Casimir bounds for Cr₁₄Fe₂ as a 16-site fragment of the simple cubic lattice

Sites 1, 3…14, 16 are Cr³⁺ (s = 3/2); sites 2, 15 are Fe³⁺ (s = 5/2). H = Σ J Sᵢ·Sⱼ over 23 bonds (model values, cm⁻¹):
J = 20 on 1–2, 2–3, 14–15, 15–16
J = 6 on 4–9, 5–10, 7–12, 8–13
J = 4 on 1–4, 3–8, 4–6, 5–6, 6–7, 6–8, 6–11, 9–11, 9–14, 10–11, 11–12, 11–13, 13–16
J = −4 on 2–6, 11–15
Bound E₀, the lowest of its 9.7×10⁹ energies, by splitting H into solvable pieces.

Bounds, including those in the coupled state's steps, are rounded outwards (lower ones down, upper ones up). Gaps, the slack and its shares come from the printed numbers.

If H is a sum of pieces, E₀ is at least the sum of their lowest eigenvalues. S(A) sums the spins on the sites A, so S(A)² = Σ s(s+1) + 2Σ Sᵢ·Sⱼ. Two such spins of sizes a and b, coupled to c (written a ⊗ b → c), have S(A)·S(B) = [c(c+1) − a(a+1) − b(b+1)]/2. Images are under the 8 symmetries generated by (1 3)(4 8)(9 13)(14 16), (5 7)(10 12) and (1 14)(2 15)(3 16)(4 9)(5 10)(6 11)(7 12)(8 13).

Minimizing each bond, E₀ ≥ −4×20×(3/2)×(5/2 + 1) − 13×4×(3/2)×(3/2 + 1) − 2×4×(3/2)×(5/2) − 4×6×(3/2)×(3/2 + 1) = −735. That would need S₆·S(4,5,7,8,11) = −5×3.75 = −18.75, below its minimum −12.75.

A star is a site with some of its neighbours. A linear program shares the couplings among stars:
  S₆·S(4,5,8,11) ≥ −(3/2)×(6 + 1) = −10.5; likewise S₆·S(4,7,8,11), S₁₁·S(6,9,10,13) and S₁₁·S(6,9,12,13)
  2 S₄·S(1,6,9) ≥ −2×(3/2)×(9/2 + 1) = −16.5; likewise S₈·S(3,6,13), S₉·S(4,11,14) and S₁₃·S(8,11,16)
  S₁·S(2,4) ≥ −(3/2)×(4 + 1) = −7.5; likewise S₃·S(2,8), S₁₄·S(9,15) and S₁₆·S(13,15)
  19 S₂·S(1,3) ≥ −19×(5/2)×(3 + 1) = −190; likewise S₁₅·S(14,16)
  S₄·S(1,9) ≥ −(3/2)×(3 + 1) = −6; likewise S₈·S(3,13), S₉·S(4,14) and S₁₃·S(8,16)
  3 S₅·S(6,10) ≥ −3×(3/2)×(3 + 1) = −18; likewise S₇·S(6,12), S₁₀·S(5,11) and S₁₂·S(7,11)
  −4 S₂·S₆ ≥ −4×(5/2)×(3/2) = −15; likewise S₁₁·S₁₅
Pairs in several pieces get their full J: 19 + 1 = 20 on 1–2; 2 + 2×1 = 4 on 1–4, 4–6; 2×2 + 2×1 = 6 on 4–9; 3 + 1 = 4 on 5–6; 2×3 = 6 on 5–10; 4×1 = 4 on 6–11 (and pairs equivalent by symmetry). So E₀ ≥ −4×10.5 − 4×16.5 − 4×7.5 − 2×190 − 4×6 − 4×18 − 2×15 = −644. Bicliques such as S(1,6)·S(2,4) gain nothing.

S(A)², S(B)² and S(A)·S(B) commute, so mixed pieces are solvable too, bonded or not:
  S₆·S(5,7,11) ≥ −(3/2)×(9/2 + 1) = −8.25; likewise S₁₁·S(6,10,12)
  4 S₁·S(2,4) + S(2,4)² is least at 3/2 ⊗ 3 → 3/2: 4×(−6) + 12 = −12 [4 images]
  8 S(1,2,3)² ≥ 8×(1/2)×(3/2) = 6; likewise S(14,15,16)²
  −2 S₂·S(4,6) + 2 S(4,6)² is least at 5/2 ⊗ 1 → 7/2: −2×2.5 + 2×2 = −1 [4 images]
  3 S₅·S(6,10) ≥ −3×(3/2)×(3 + 1) = −18; likewise S₇·S(6,12), S₁₀·S(5,11) and S₁₂·S(7,11)
  −16 S₁·S₃ ≥ −16×(3/2)×(3/2) = −36; likewise S₁₄·S₁₆
  6 S₄·S₉ ≥ −6×(3/2)×(3/2 + 1) = −22.5; likewise S₈·S₁₃
  2 S₆·S₁₁ ≥ −2×(3/2)×(3/2 + 1) = −7.5
Pairs in several pieces get their full J: 16 + 4 = 20 on 1–2; 16 − 16 = 0 on 1–3; 2 − 2 = 0 on 2–4; −2×2 = −4 on 2–6; 3 + 1 = 4 on 5–6; 2×3 = 6 on 5–10; 2 + 2×1 = 4 on 6–11 (and pairs equivalent by symmetry). Subtract the squares' s(s+1) terms, 52×3.75 + 20×8.75 = 370. So E₀ ≥ −2×8.25 − 4×12 + 2×6 − 4×1 − 4×18 − 2×36 − 2×22.5 − 7.5 − 370 = −623.

Any state's mean energy bounds E₀ from above. A collinear state with 2, 4, 5, 7, 8, 11, 14, 16 down frustrates 2–6, 11–15 and gives −4×75 − 4×13.5 − 13×9 + 2×15 = −441. In a coupled state Sᵢ acts as gᵢS(A) (projection theorem), with g = 1 at first. Joining A to B adds the energy K times the product S(A)·S(B), where K = Σ J gᵢgⱼ over the bonds between them:
  Align S(1,3) to 3: g = 1/2.
  Align S(4,8) to 3: g = 1/2.
  Align S(5,7,11) to 9/2: g = 1/3.
  Align S(6,10,12) to 9/2: g = 1/3.
  Align S(9,13) to 3: g = 1/2.
  Align S(14,16) to 3: g = 1/2.
  S(14,16) with S₁₅, 3 ⊗ 5/2 → 1/2: product (0.75 − 12 − 8.75)/2 = −10, K = 2×20×(1/2) = 20, energy −200; g scales by (12 − 10)/0.75 = 8/3 and −5/3.
  S(1,3) with S₂, 3 ⊗ 5/2 → 1/2: product (0.75 − 12 − 8.75)/2 = −10, K = 2×20×(1/2) = 20, energy −200; g scales by (12 − 10)/0.75 = 8/3 and −5/3.
  S(1,2,3) with S(4,8), 1/2 ⊗ 3 → 5/2: product (8.75 − 0.75 − 12)/2 = −2, K = 2×4×(1/2)×(4/3) = 16/3, energy −32/3; g scales by (0.75 − 2)/8.75 = −1/7 and 8/7.
  S(9,13) with S(14,15,16), 3 ⊗ 1/2 → 5/2: product (8.75 − 12 − 0.75)/2 = −2, K = 2×4×(1/2)×(4/3) = 16/3, energy −32/3; g scales by (12 − 2)/8.75 = 8/7 and −1/7.
  S(1,2,3,4,8) with S(5,7,11), 5/2 ⊗ 9/2 → 7: product (56 − 8.75 − 24.75)/2 = 11.25, K = 0, energy 0; g scales by (8.75 + 11.25)/56 = 5/14 and 9/14.
  S(6,10,12) with S(9,13,14,15,16), 9/2 ⊗ 5/2 → 7: product (56 − 24.75 − 8.75)/2 = 11.25, K = 0, energy 0; g scales by (24.75 + 11.25)/56 = 9/14 and 5/14.
  S(1…5,7,8,11) with S(6,9,10,12…16), 7 ⊗ 7 → 0: product (0 − 56 − 56)/2 = −56, K = −2×4×(25/294)×(3/14) + 4×4×(10/49)×(3/14) + 2×6×(10/49)×(10/49) + 5×4×(3/14)×(3/14) + 2×6×(3/14)×(3/14) = 6058/2401, energy < −141.29.
So E₀ ≤ −2×200 − 2×32/3 − 141.29 < −562.62, with S = 0.

method | certified E₀ | relative gap to −576.71
23 bonds | ≥ −735.00 | 27%
+ 146 stars | ≥ −644.00 | 12%
+ 8 bicliques | ≥ −644.00 | 12%
21 pieces as above | ≥ −623.00 | 8.0%
best mixed pieces found on pairs, ≤ 6 connected sites, stars or bicliques (0.3 s) | ≥ −609.79 | 5.7%
SDP, ⟨O†O⟩ ≥ 0 for O linear in the spins (33 moments, <0.1 s) | ≥ −710.59 | 23%
SDP, O quadratic (1371 moments, 2 s) | ≥ −579.39 | 0.46%
collinear | ≤ −441.00 | 24%
coupled | ≤ −562.62 | 2.4%
matrix-product state (80 multiplets kept, S = 0, 2 s) | ≤ −576.71 | 0

Uncertified ⟨Sᵢ·Sⱼ⟩, averaged over images, in the matrix-product state (coupled state in brackets): −4.97 (−5.00) on 1–2, −1.38 (−1.33) on 1–4, −0.22 (−1.02) on 2–6, −2.14 (−2.45) on 4–6, −3.04 (−2.33) on 4–9, −2.47 (−2.57) on 5–6, −3.20 (−2.57) on 5–10, −2.47 (−2.57) on 6–11. The last split's slack, −576.71 + 623 = 46.29, divides among its pieces by how far their means in that state (from unrounded correlations) exceed their minima:
piece | mean | minimum | share with images
−2 S₂·S(4,6) + 2 S(4,6)² | 3.6 | −1 | 40%
4 S₁·S(2,4) + S(2,4)² | −9.67 | −12 | 20%
6 S₄·S₉ | −18.2 | −22.5 | 19%
3 S₅·S(6,10) | −17.0 | −18 | 9%
2 S₆·S₁₁ | −4.9 | −7.5 | 6%
S₆·S(5,7,11) | −7.40 | −8.25 | 4%
8 S(1,2,3)² | 6.70 | 6 | 3%
−16 S₁·S₃ | −35.83 | −36 | 1%
Rounding makes the shares total 102%.